The magnetization curve of the spin-½ Heisenberg ladder with staggered dimerization

Each cell n ∈ ℤ has spins aₙ and bₙ of length ½ (ħ = 1), and

H = H₀ − h Sᶻ_total, with H₀ = Σₙ [bₙ·aₙ₊₁ + 2 aₙ·bₙ₊₁ + 0.25 aₙ·bₙ].

Bound M, the ground state's Sᶻ per cell, for h ≥ 0.

Bounds on energies, M and h are rounded outwards (lower ones down, upper ones up). Widths come from the printed bounds.

Let e(h) be the ground-state energy per cell. At h = 1.2, the translates of

K = 0.5 b₁·a₂ + 0.5 b₃·a₄ + 2 a₂·b₃ + 0.125 a₂·b₂ + 0.125 a₃·b₃ − 1.1 aᶻ₂ − 0.1 aᶻ₄ − 0.1 bᶻ₁ − 1.1 bᶻ₃

add up to H. The lowest sectors of K begin at −1.657 for total Sᶻ = −1 (15 states), −1.6814 for 0 (20), −1.678 for 1 (15) and −1.659 for 2 (6). So e(1.2) ≥ −1.682.

Below, L ≤ e comes in the same way from clusters of up to nine spins, with the best added operator that cancels between translates. These are separate certificates, which are not printed, and L(1.2) = −1.58 improves on the bound from K. A matrix-product state with ⟨H₀⟩ ≤ ε and magnetization m (both rounded safely) gives e ≤ U = ε − hm, rounded up. Reversing all spins shows that M ≥ 0 for h > 0. A ground state at h is a trial state at h′, so (h′ − h)M ≤ U(h) − L(h′), and the best h′ on each side gives the last column. A cluster certificate proves M = 1 for h > 3.251.

h | ε | m | U | L | proved M
0 | −1.5585 | 0 | −1.5585 | −1.571 | within ±0.014
0.3 | −1.5585 | 0 | −1.5585 | −1.571 | 0 to 0.021
0.6 | −1.5585 | 0 | −1.5585 | −1.571 | 0 to 0.036
0.9 | −1.5585 | 0 | −1.5585 | −1.571 | 0 to 0.072
1.2 | −1.5054 | 0.0454 | −1.5598 | −1.58 | 0 to 0.23
1.5 | −1.344 | 0.1654 | −1.5921 | −1.626 | 0.04 to 0.33
1.8 | −1.1798 | 0.2651 | −1.6569 | −1.699 | 0.12 to 0.42
2.1 | −0.9972 | 0.3587 | −1.7504 | −1.787 | 0.20 to 0.51
2.4 | −0.7698 | 0.4596 | −1.8728 | −1.903 | 0.28 to 0.62
2.7 | −0.4597 | 0.581 | −2.0284 | −2.06 | 0.41 to 0.72
3 | 0.0172 | 0.7477 | −2.2259 | −2.244 | 0.55 to 0.88
3.3 | 0.8125 | 1 | −2.4875 | −2.4875 | 1

The trial energy −1.5585 exceeds L(1.2) by at most 0.0215, so M ≤ 0.0215/(1.2 − h) below 1.2. For 0 < h ≤ 0.675, this keeps M within 0 to 0.041. The trial state at h = 0 has, averaged over n, ⟨bₙ·aₙ₊₁⟩ = −0.119, ⟨aₙ·bₙ₊₁⟩ = −0.715 and ⟨aₙ·bₙ⟩ = −0.038.

At h = 0.6, the rows 0 and 1.2 give (−1.571 + 1.5585)/0.6 ≤ M ≤ (−1.5585 + 1.58)/0.6. That interval depends on the cluster (a run of sites in the order a₁, b₁, a₂, …) as follows. The row b₁…a₄ beats the −1.682 of K on the same cluster, because K has only simple weights and no other added operator.

best of up to three clusters of each length, by the sum of both L | L(0) | L(1.2) | M(0.6) | width, as a part of saturation | time
a₁…b₂ | −2.255 | −2.255 | 0 to 1 | 100% | 0.08 s
a₁…a₃ | −1.626 | −1.749 | 0 to 0.32 | 32% | 0.1 s
b₁…a₄ | −1.622 | −1.658 | 0 to 0.17 | 17% | 0.1 s
a₁…a₄ | −1.622 | −1.656 | 0 to 0.17 | 17% | 0.3 s
a₁…b₄ | −1.622 | −1.622 | 0 to 0.11 | 11% | 0.6 s
first table (up to 9 spins) | −1.571 | −1.58 | 0 to 0.036 | 3.6% | 5 s

The rounded table can't prove an exactly flat plateau, but it limits how wide one can be. A state of magnetization M has ⟨H₀⟩ ≥ L + hM for every row of the first table. To be a ground state it must lie at or below every trial energy, which is possible only between the fields listed here for chosen values of M.

M | ⟨H₀⟩ ≥ | lowest h | highest h
0 | −1.571 | 0 | (−1.344 + 1.571)/0.1654 ≤ 1.38
1/2 | −0.703 | (−0.703 + 0.9972)/(0.5 − 0.3587) ≥ 2.08 | (0.0172 + 0.703)/(0.7477 − 0.5) ≤ 2.91